Is there a bond in the 3dσ state of an electron and the charges 2/3 and 1/3?

An electron in ℝ³ has H = −½Δ − 2/(3r_A) − 1/(3r_B) in atomic units, with A and B fixed R apart. In ξ = (r_A+r_B)/R and η = (r_B−r_A)/R, the level that becomes 3d in the united atom, 3dσ, has axial angular momentum m = 0, no node in ξ and 2 nodes in η. With its energy E(R), does W = E + 2/(9R) have a well, or dip under its limit at infinite R?

Bounds are rounded outwards (lower ones down, upper ones up), with the well's depth rounded down and distances after "good to" up. The percentage comes from the printed numbers.

1sσ, 2pσ and 3dσ never cross, so at large R they end at −2/9 (n = 1 on A), −1/18 (n = 1 on B) and −1/18 (n = 2 on A) (in a tie B's state is lower, as it feels the larger neighbour), 3dσ with parabolic numbers n₁ = 0, n₂ = 1. There W ≈ −1/18 − 1/(9R) − 3/(2R²) − 9/(2R³) (uncertified), which attracts at long range through the charges 1/3 and −1/3 of the fragments.

With E = −2p²/R², 2r_Ar_B(H−E) is the sum of X = −∂(ξ²−1)∂ + p²(ξ²−1) − Rξ on ξ > 1 and Y = −∂(1−η²)∂ + p²(1−η²) − (1/3)Rη on |η| < 1. X's lowest eigenvalue α and Y's third β grow with p and cancel at the level, so 3dσ lies above a trial energy exactly when α + β > 0 there. On Laguerre and Legendre series, X and Y are diagonal plus a sum of squares. Dropping the squares beyond a cut gives exact floors under α and β, and zeroing the coefficients beyond it gives ceilings.
An uncertified scan of the curve suggests three distances, and their energies the trial value W = −0.0646, where p² = (1/9)R + 0.0323R²:
R = 15, p² ≈ 8.9342: α ≥ −10.74 and β ≥ 10.75, so α + β ≥ 0.01.
R = 20, p² ≈ 15.142: α ≤ −13.95 and β ≤ 13.92, so α + β ≤ −0.03.
R = 25, p² ≈ 22.965: α ≥ −17.2 and β ≥ 17.6, so α + β ≥ 0.4.
So W is under −0.0646 at 20 but above it at 15 and 25, and has a minimum between. Shorter cuts at N Laguerre and L Legendre terms show how many that takes:
N | L | W(15) ≥ | W(20) ≤ | W(25) ≥ | well? | time
2 | 4 | −0.08233 | −0.05746 | −0.14984 | undecided | 9 ms
2 | 6 | −0.06572 | −0.06438 | −0.07182 | undecided | 7 ms
2 | 8 | −0.06450 | −0.06479 | −0.06320 | yes | 8 ms
2 | 10 | −0.06449 | −0.06479 | −0.06288 | yes | 8 ms
3 | 10 | −0.06446 | −0.06480 | −0.06287 | yes | 8 ms

Closer triples narrow it. W(18) is at least 7.2×10⁻⁶ under W(17) and 0.00015 under W(19). W(17.6) is at least 9.5×10⁻⁷ under W(17.4) and 6.5×10⁻⁶ under W(17.8). W(17.52) is at least 5.4×10⁻⁸ under W(17.5) and 2.1×10⁻⁸ under W(17.54). So a minimum lies within 0.02 of 17.52, where W ≤ −0.06525.

Here are more enclosures along 3dσ. The kinetic energy T, and W's slope, which the virial theorem gives as −(W+T)/R from unrounded values, are uncertified.
R | E | W + 1/18 | T | slope
11 | [−0.07736, −0.07735] | [−0.00161, −0.00159] | 0.0937 | −0.0033
14 | [−0.07941, −0.07940] | [−0.00799, −0.00797] | 0.0798 | −0.0012
18 | [−0.07758, −0.07757] | [−0.00968, −0.00966] | 0.0637 | 8.4×10⁻⁵
22 | [−0.07418, −0.07417] | [−0.00853, −0.00851] | 0.0553 | 0.00040
28 | [−0.06975, −0.06974] | [−0.00626, −0.00624] | 0.0530 | 0.00032
44 | [−0.06399, −0.06398] | [−0.00339, −0.00337] | 0.0546 | 9.9×10⁻⁵
60 | [−0.06156, −0.06155] | [−0.00231, −0.00229] | 0.0551 | 4.6×10⁻⁵

To cover the gaps between these points, note that the product RE falls as R grows, with slope −T. So a floor under E at R keeps W ≥ −0.073 inwards as far as (RE + 2/9)/(−0.073):
E(60) ≥ −0.0616 gives RW ≥ −3.696 + 2/9, good to 48.
E(48) ≥ −0.0633 gives RW ≥ −3.0384 + 2/9, good to 38.6.
E(38.6) ≥ −0.0654 gives RW ≥ −2.52444 + 2/9, good to 31.6.
E(31.6) ≥ −0.0679 gives RW ≥ −2.14564 + 2/9, good to 26.4.
E(26.4) ≥ −0.0708 gives RW ≥ −1.86912 + 2/9, good to 22.6.
E(22.6) ≥ −0.0737 gives RW ≥ −1.66562 + 2/9, good to 19.8.
E(19.8) ≥ −0.0761 gives RW ≥ −1.50678 + 2/9, good to 17.6.
E(17.6) ≥ −0.0779 gives RW ≥ −1.37104 + 2/9, good to 15.8.
E(15.8) ≥ −0.079 gives RW ≥ −1.2482 + 2/9, good to 14.1.
E(14.1) ≥ −0.0795 gives RW ≥ −1.12095 + 2/9, good to 12.4.
E(12.4) ≥ −0.0789 gives RW ≥ −0.97836 + 2/9, good to 10.4.
E(10.4) ≥ −0.0764 gives RW ≥ −0.79456 + 2/9, good to 7.9.
E(7.9) ≥ −0.0698 gives RW ≥ −0.55142 + 2/9, good to 4.6.
E(4.6) ≥ −0.0598 gives RW ≥ −0.27508 + 2/9, good to 0.8.
E(0.8) ≥ −0.0557 gives RW ≥ −0.04456 + 2/9, good to 0.
That is 15 steps. W ≥ −0.067 takes 32 steps (0.2 s). W ≥ −0.0655 takes 83 steps (0.5 s).

So the least W for R ≤ 60 is in [−0.0655, −0.06525], a gap of 2.6% of the depth 0.00969 that comes next. 3dσ is bound by at least 0.00969 hartree (0.26 eV) against −1/18. Multiplying both charges by t, at R/t, multiplies E by t² and the repulsion by t³, so it stays bound for t < 1 + 0.00969×17.52/(2/9), which is at least 1.76.